Adding strictly correlated electrons to 9 sites of a body-centred cubic lattice

A finite lattice model has any number of electrons, at most one per site. With coordinates in units of 1/√3, the sites are A (2,0,0), B (4,0,0), C (0,4,0), D (1,1,1), E (3,1,1), F (1,3,1), G (0,2,2), H (2,2,2), J (1,1,3). The Coulomb pair energy 60/r is rounded to w = 60, 52, 37, 31, 30, 24, 23, 21, 18 at squared distances r² = 1, 4/3, 8/3, 11/3, 4, 19/3, 20/3, 8, 32/3. For 0 ≤ x ≤ 0.8 the mean occupations are ρ = A 0.3, B x, C x, D 0.6, E 0.4, F 0.4, G 0.3, H 0.5, J 0.2 + x. A plan is a mixture of configurations (lists of occupied sites) with these means, and V(x) is the least mean repulsion of any plan.

The pair energies are
   B  C  D  E  F  G  H  J
A 52 23 60 60 31 30 37 31
B    18 31 60 24 21 30 24
C       31 24 60 37 30 24
D          52 52 60 60 52
E             37 31 60 37
F                60 60 37
G                   52 60
H                      60

Lower bounds. For a potential u on the sites, let c be the least of repulsion minus summed u over the 512 configurations. Averaging over a plan gives V(x) ≥ c + Σ u_i ρ_i(x), a line of slope u_B + u_C + u_J. Each u below is optimal at the stated x, and a configuration that attains c is in brackets.
1. At x = 0, u = (87, 61, 61, 129, 99, 99, 101, 117, 99) has c = 99 − 285 = −186 (AFJ) and Σuρ = 291.3 + 221x, so V ≥ 105.3 + 221x.
2. At x = 0.8, u = (184, 161, 152, 217, 205, 209, 202, 216, 199) has c = 529 − 1114 = −585 (ABCGHJ) and Σuρ = 559.4 + 512x, so V ≥ −25.6 + 512x.
3. Lines 1 and 2 cross at x ≈ 0.45, where u = (143, 121, 110, 177, 168, 157, 164, 187, 160) has c = 330 − 725 = −395 (ABCGH) and Σuρ = 453.8 + 391x, so V ≥ 58.8 + 391x.
4. Lines 1 and 3 cross at x ≈ 0.27, where u = (114, 79, 79, 156, 126, 126, 119, 153, 126) has c = 205 − 472 = −267 (ACHJ) and Σuρ = 366 + 284x, so V ≥ 99 + 284x.
5. Lines 2 and 3 cross at x ≈ 0.70, where u = (150, 129, 131, 184, 176, 186, 179, 195, 175) has c = 330 − 784 = −454 (ABCGH) and Σuρ = 486.4 + 435x, so V ≥ 32.4 + 435x.
6. Lines 3 and 4 cross at x ≈ 0.38, where u = (124, 101, 90, 158, 148, 137, 144, 167, 140) has c = 209 − 525 = −316 (ACGH) and Σuρ = 400.7 + 331x, so V ≥ 84.7 + 331x.
7. Lines 3 and 5 cross at x = 0.6, where u = (144, 123, 130, 178, 170, 179, 173, 189, 169) has c = 330 − 759 = −429 (ABCGH) and Σuρ = 469.8 + 422x, so V ≥ 40.8 + 422x.
8. Lines 2 and 5 cross at x ≈ 0.75, where u = (165, 142, 133, 198, 186, 190, 183, 197, 180) has c = 330 − 820 = −490 (ABCGH) and Σuρ = 508.1 + 455x, so V ≥ 18.1 + 455x.
9. Lines 4 and 6 cross at x ≈ 0.30, where u = (122, 99, 90, 156, 146, 137, 142, 165, 138) has c = 209 − 519 = −310 (ACGH) and Σuρ = 396.1 + 327x, so V ≥ 86.1 + 327x.
10. Lines 3 and 6 cross at x ≈ 0.43, where u = (124, 102, 91, 158, 149, 138, 145, 168, 141) has c = 209 − 528 = −319 (ACGH) and Σuρ = 402.5 + 334x, so V ≥ 83.5 + 334x.
11. Lines 3 and 7 cross at x ≈ 0.58, where u = (143, 121, 110, 177, 168, 157, 170, 187, 166) has c = 330 − 731 = −401 (ABCGH) and Σuρ = 456.8 + 397x, so V ≥ 55.8 + 397x.
12. Lines 5 and 7 cross at x ≈ 0.65, where u = (145, 124, 131, 179, 171, 181, 174, 190, 170) has c = 330 − 764 = −434 (ABCGH) and Σuρ = 472.9 + 425x, so V ≥ 38.9 + 425x.
13. Lines 5 and 8 cross at x ≈ 0.72, where u = (162, 139, 133, 198, 186, 190, 183, 197, 177) has c = 330 − 814 = −484 (ABCGH) and Σuρ = 506.6 + 449x, so V ≥ 22.6 + 449x.

Upper bounds. At both ends, and wherever the highest line changes, a plan attains it:
x = 0: 0.3 DH + 0.2 AGH + 0.2 DEF + 0.1 AFJ + 0.1 DEG + 0.1 EFJ costs 0.3·60 + 0.2·119 + 0.2·141 + 0.1·99 + 0.1·143 + 0.1·111 = 105.3.
Lines 1 and 4, x = 6.3/63 = 0.1: 0.3 AGH + 0.2 DEF + 0.1 BDH + 0.1 CDH + 0.1 DEJ + 0.1 DFJ + 0.1 EFJ costs 0.3·119 + 0.2·141 + 0.1·121 + 0.1·121 + 0.1·141 + 0.1·141 + 0.1·111 = 127.4.
Lines 4 and 9, x = 12.9/43 = 0.3: 0.3 AGH + 0.2 BCDH + 0.2 DEFJ + 0.1 BDFJ + 0.1 CDEJ + 0.1 EFJ costs 0.3·119 + 0.2·200 + 0.2·267 + 0.1·220 + 0.1·220 + 0.1·111 = 184.2.
Lines 9 and 6, x = 1.4/4 = 0.35: 0.2 BDFJ + 0.15 AGH + 0.15 BCDH + 0.15 DEFJ + 0.1 CDEJ + 0.1 EGH + 0.05 ACGH + 0.05 ACHJ + 0.05 AEFJ costs 0.2·220 + 0.15·119 + 0.15·200 + 0.15·267 + 0.1·220 + 0.1·143 + 0.05·209 + 0.05·205 + 0.05·233 = 200.55.
Lines 6 and 10, x = 1.2/3 = 0.4: 0.2 BDFJ + 0.1 ACGH + 0.1 ACHJ + 0.1 AEFJ + 0.1 BCDH + 0.1 BDGH + 0.1 CDEJ + 0.1 DEFJ + 0.1 EGH costs 0.2·220 + 0.1·209 + 0.1·205 + 0.1·233 + 0.1·200 + 0.1·254 + 0.1·220 + 0.1·267 + 0.1·143 = 217.1.
Lines 10 and 3, x = 24.7/57 = 13/30: 0.2 BDFJ + 1/6 BDGH + 2/15 ACHJ + 2/15 AEFJ + 0.1 CDEJ + 0.1 CEGH + 1/15 BCDH + 1/15 DEFJ + 1/30 ACGH costs 0.2·220 + (1/6)·254 + (2/15)·205 + (2/15)·233 + 0.1·220 + 0.1·234 + (1/15)·200 + (1/15)·267 + (1/30)·209 = 6847/30.
Lines 3 and 11, x = 3/6 = 0.5: 0.2 BDFJ + 0.1 ABCGH + 0.1 ACHJ + 0.1 AEFJ + 0.1 BCDHJ + 0.1 BDGH + 0.1 CDEJ + 0.1 CEGH + 0.1 DEFJ costs 0.2·220 + 0.1·330 + 0.1·205 + 0.1·233 + 0.1·360 + 0.1·254 + 0.1·220 + 0.1·234 + 0.1·267 = 254.3.
Lines 11 and 7, x = 15/25 = 0.6: 0.3 BCDHJ + 0.2 ABCGH + 0.2 DEFJ + 0.1 AEFJ + 0.1 BDFJ + 0.1 CEGJ costs 0.3·360 + 0.2·330 + 0.2·267 + 0.1·233 + 0.1·220 + 0.1·213 = 294.
Lines 7 and 12, x = 1.9/3 = 19/30: 1/3 BCDHJ + 1/6 ABCGH + 1/6 DEFJ + 0.1 BDFJ + 1/15 ACEGJ + 1/15 AEFJ + 1/30 BCEGJ + 1/30 CEFJ + 1/30 EFGJ costs (1/3)·360 + (1/6)·330 + (1/6)·267 + 0.1·220 + (1/15)·357 + (1/15)·233 + (1/30)·336 + (1/30)·219 + (1/30)·262 = 4621/15.
Lines 12 and 5, x = 6.5/10 = 0.65: 0.35 BCDHJ + 0.15 ABCGH + 0.15 DEFJ + 0.1 BDFJ + 0.05 ACEFJ + 0.05 ACEGJ + 0.05 AEFJ + 0.05 BCEGJ + 0.05 EFGJ costs 0.35·360 + 0.15·330 + 0.15·267 + 0.1·220 + 0.05·364 + 0.05·357 + 0.05·233 + 0.05·336 + 0.05·262 = 315.15.
Lines 5 and 13, x = 9.8/14 = 0.7: 0.4 BCDHJ + 0.1 ABCGH + 0.1 ACEFJ + 0.1 ACEGJ + 0.1 BDFJ + 0.1 BEFGJ + 0.1 DEFJ costs 0.4·360 + 0.1·330 + 0.1·364 + 0.1·357 + 0.1·220 + 0.1·391 + 0.1·267 = 336.9.
Lines 13 and 8, x = 4.5/6 = 0.75: 0.45 BCDHJ + 0.1 ACEFJ + 0.1 ACEGJ + 0.1 BEFGJ + 0.05 ABCGH + 0.05 AEFGJ + 0.05 BCDFJ + 0.05 BDEFJ + 0.05 BDFJ costs 0.45·360 + 0.1·364 + 0.1·357 + 0.1·391 + 0.05·330 + 0.05·414 + 0.05·353 + 0.05·406 + 0.05·220 = 359.35.
Lines 8 and 2, x = 43.7/57 = 23/30: 7/15 BCDHJ + 0.1 ACEFJ + 0.1 ACEGJ + 0.1 BEFGJ + 1/15 BCDFJ + 1/15 BDEFJ + 1/30 ABCGH + 1/30 ABFGJ + 1/30 AEFGJ costs (7/15)·360 + 0.1·364 + 0.1·357 + 0.1·391 + (1/15)·353 + (1/15)·406 + (1/30)·330 + (1/30)·370 + (1/30)·414 = 5504/15.
x = 0.8: 0.4 BCDHJ + 0.1 ABCGHJ + 0.1 ACEFJ + 0.1 ACEGJ + 0.1 BCDFJ + 0.1 BDEFJ + 0.1 BEFGJ costs 0.4·360 + 0.1·529 + 0.1·364 + 0.1·357 + 0.1·353 + 0.1·406 + 0.1·391 = 384.
Mixing neighbouring plans attains it in between, so V is exact throughout. Its greatest sag below its end-to-end chord is 28.03, and relative to that the largest gap was 107% with 2 lines, 39% with 3, 15% with 4, 12% with 5, 2.7% with 6 or 7, 1.7% with 8 to 10 and 0.75% with 11 or 12.

At a kink two potentials are optimal, so their difference stops a combination of counts n from fluctuating:
x | slope | in every optimal plan
0.1 | 221 → 284 | 4n(H) + 3n(ADEFJ) + 2n(BCG) = 9, and also n(ABCDEFGHJ) = 3
0.3 | 284 → 327 | 23n(G) + 20n(BE) + 12n(HJ) + 11n(CF) + 8n(A) = 43, and also n(ABE) = 1
0.35 | 327 → 331 | n(ABDEGHJ) = 3
0.4 | 331 → 334 | n(BCEFGHJ) = 3
13/30 | 334 → 391 | n(ABCDEFGHJ) = 4
0.5 | 391 → 397 | n(GJ) = 1
0.6 | 397 → 422 | 22n(F) + 20n(C) + 3n(GJ) + 2n(BEH) + n(AD) = 28, and also n(BE) = 1
19/30 | 422 → 425 | 2n(F) + n(ABCDEGHJ) = 5
0.65 | 425 → 435 | n(ABDEFGHJ) = 4
0.7 | 435 → 449 | 7n(D) + 6n(A) + 5n(BE) + 2n(FG) + n(CHJ) = 15, and also n(ABDE) = 2
0.75 | 449 → 455 | n(ABJ) = 2
23/30 | 455 → 512 | n(ABCDEFGHJ) = 5
For any bias b between 221 and 284, V(x) − bx is least at x = 0.1. Of the slope's overall rise of 291, the kinks where the total number is sharp carry 63 at x = 0.1 (three electrons), 57 at x = 13/30 (four electrons) and 57 at x = 23/30 (five electrons).